Casimir bounds for spins 1 on a centred icosahedron

All 13 sites have spin s = 1. H = Σ J Sᵢ·Sⱼ over 42 bonds:
J = 3 on the path 1–2–…–12, 1–3, 1–6, 1–10, 1–12, 2–4, 2–9, 2–10, 3–5, 3–6, 4–8, 4–9, 5–7, 5–8, 6–12, 7–11, 7–12, 8–11, 9–11, 10–12
J = 1 on 1–13, 2–13, 3–13, 4–13, 5–13, 6–13, 7–13, 8–13, 9–13, 10–13, 11–13, 12–13
Bound E₀, the lowest of its 1,594,323 energies, by splitting H into solvable pieces.

Bounds are rounded outwards (lower ones down, upper ones up). Gaps, the slack and its shares come from the printed numbers.

If H is a sum of pieces, E₀ is at least the sum of their lowest eigenvalues. S(A) sums the spins on the sites A, so S(A)² = Σ s(s+1) + 2Σ Sᵢ·Sⱼ. Two such spins of sizes a and b, coupled to c (written a ⊗ b → c), have S(A)·S(B) = [c(c+1) − a(a+1) − b(b+1)]/2. Images are under the 120 symmetries generated by (1 2)(4 6)(7 8)(9 12), (3 10)(4 9)(5 11)(6 12) and (2 3)(5 9)(6 10)(7 11).

Minimizing each bond, E₀ ≥ −30×3×1×(1 + 1) − 12×1×(1 + 1) = −204. That would need S₁₃·S(1…12) = −12×2 = −24, below its minimum −13.

A star is a site with some of its neighbours. A linear program shares the couplings among stars:
  S₁·S(2,3,6,10,12,13) ≥ −1×(6 + 1) = −7 [12 images]
  0.5 S₁·S(2,3,6,10,12) ≥ −0.5×1×(5 + 1) = −3 [12 images]
Pairs in several pieces get their full J: 2×1 + 2×0.5 = 3 on 1–2 (and pairs equivalent by symmetry). So E₀ ≥ −12×7 − 12×3 = −120. No weights do better: ⟨Sᵢ·Sⱼ⟩ = −1.2 on 1–2; −1 on 1–13 (and images) obeys all such inequalities at this energy. But it makes S(1,2,3,13)² = 8 + 2×(−3×1.2 − 3×1) = −5.2, below its minimum 0.

Adding triangles and tetrahedra:
  0.1 S(1,2,3,13)² ≥ 0 [20 images]
  0.65 S(1,2,3)² ≥ 0 [20 images]
Pairs in several pieces get their full J: 2×1.3 + 2×0.2 = 3 on 1–2; 5×0.2 = 1 on 1–13 (and pairs equivalent by symmetry). Subtract the squares' s(s+1) terms, 47×2 = 94. So E₀ ≥ −94. Bicliques such as S(1,13)·S(2,3,6,10,12) gain nothing.

S(A)², S(B)² and S(A)·S(B) commute, so mixed pieces are solvable too, bonded or not:
  (63/208) S₁·S(2,3,6,10,12,13) + (21/416) S(2,3,6,10,12,13)² is least at 1 ⊗ 3 → 2: (63/208)×(−4) + (21/416)×12 = −63/104 [12 images]
  (153/208) S₁·S(2,3,6,10,12) + (51/416) S(2,3,6,10,12)² is least at 1 ⊗ 3 → 2: (153/208)×(−4) + (51/416)×12 = −153/104 [12 images]
  −(3/26) S₁·S(4,5,7,9,13) + (1/52) S(4,5,7,9,13)² is least at 1 ⊗ 3 → 4: −(3/26)×3 + (1/52)×12 = −3/26 [60 images]
Pairs in several pieces get their full J: 2×153/208 + 2×63/208 + 2×51/208 + 2×21/208 + 6×1/26 = 3 on 1–2; 2×51/208 + 2×21/208 + 6×1/26 − 8×3/26 = 0 on 1–4; 63/208 + 5×21/208 + 20×1/26 − 5×3/26 = 1 on 1–13 (and pairs equivalent by symmetry). Subtract the squares' s(s+1) terms, (1743/104)×2 = 1743/52. So E₀ ≥ −12×63/104 − 12×153/104 − 60×3/26 − 1743/52 = −3399/52.

Any state's mean energy bounds E₀ from above. A collinear state with 2, 3, 6, 7, 8, 10 down frustrates 16 bonds and gives −20×3 − 6×1 + 6×1 + 10×3 = −30. In a coupled state Sᵢ acts as gᵢS(A) (projection theorem), with g = 1 at first. Joining A to B adds the energy K times the product S(A)·S(B), where K = Σ J gᵢgⱼ over the bonds between them:
  Align S(1,5) to 2: g = 1/2.
  Align S(4,10) to 2: g = 1/2.
  Align S(8,12) to 2: g = 1/2.
  S(1,5) with S₆, 2 ⊗ 1 → 1: product (2 − 6 − 2)/2 = −3, K = 2×3×(1/2) = 3, energy −9; g scales by (6 − 3)/2 = 3/2 and −1/2.
  S(1,5,6) with S₂, 1 ⊗ 1 → 2: product (6 − 2 − 2)/2 = 1, K = 3×(3/4) = 2.25, energy 2.25; g scales by 1/2 and 1/2.
  S₇ with S(8,12), 1 ⊗ 2 → 1: product (2 − 2 − 6)/2 = −3, K = 2×3×(1/2) = 3, energy −9; g scales by (2 − 3)/2 = −1/2 and 3/2.
  S(1,2,5,6) with S₃, 2 ⊗ 1 → 1: product (2 − 6 − 2)/2 = −3, K = 2×3×(3/8) + 3×(1/2) + 3×(−1/4) = 3, energy −9; g scales by (6 − 3)/2 = 3/2 and −1/2.
  S(7,8,12) with S₉, 1 ⊗ 1 → 2: product (6 − 2 − 2)/2 = 1, K = 3×(3/4) = 2.25, energy 2.25; g scales by 1/2 and 1/2.
  S(7,8,9,12) with S₁₁, 2 ⊗ 1 → 1: product (2 − 6 − 2)/2 = −3, K = 3×(−1/4) + 2×3×(3/8) + 3×(1/2) = 3, energy −9; g scales by (6 − 3)/2 = 3/2 and −1/2.
  S(1,2,3,5,6) with S(7,8,9,11,12), 1 ⊗ 1 → 2: product (6 − 2 − 2)/2 = 1, K = 2×3×(9/16)×(9/16) + 3×(3/4)×(3/4) + 2×3×(−3/8)×(9/16) + 3×(−3/8)×(−3/8) = 351/128, energy 351/128; g scales by 1/2 and 1/2.
  S(1,2,3,5…9,11,12) with S(4,10), 2 ⊗ 2 → 0: product (0 − 6 − 6)/2 = −6, K = 4×3×(9/32)×(1/2) + 4×3×(3/8)×(1/2) + 2×3×(−1/4)×(1/2) = 3.1875, energy −19.125.
So E₀ ≤ −4×9 + 2×2.25 + 351/128 − 19.125 = −6129/128, with S = 1 carried by S₁₃.

method | certified E₀ | relative gap to −55.488
42 bonds | ≥ −204.000 | 268%
+ 4767 stars | ≥ −120.000 | 116%
+ 70 triangles and tetrahedra | ≥ −94.000 | 69%
+ 402 bicliques | ≥ −94.000 | 69%
84 pieces as above | ≥ −65.366 | 18%
SDP, ⟨O†O⟩ ≥ 0 for O linear in the spins (4 moments, <0.1 s) | ≥ −81.052 | 46%
SDP, O quadratic (56 moments, 0.1 s) | ≥ −59.448 | 7.1%
collinear | ≤ −30.000 | 46%
coupled | ≤ −47.882 | 14%
matrix-product state (80 multiplets kept, S = 0, 4 s) | ≤ −55.488 | 0

Uncertified ⟨Sᵢ·Sⱼ⟩, averaged over images, in the matrix-product state (coupled state in brackets): −0.594 (−0.532) on 1–2, −0.167 (0.000) on 1–13. The last split's slack, −55.488 + 65.366 = 9.878, divides among its pieces by how far their means in that state (from unrounded correlations) exceed their minima:
piece | mean | minimum | share with images
−(3/26) S₁·S(4,5,7,9,13) + (1/52) S(4,5,7,9,13)² | −0.015 | −3/26 | 61%
(153/208) S₁·S(2,3,6,10,12) + (51/416) S(2,3,6,10,12)² | −1.22 | −153/104 | 31%
(63/208) S₁·S(2,3,6,10,12,13) + (21/416) S(2,3,6,10,12,13)² | −0.536 | −63/104 | 8%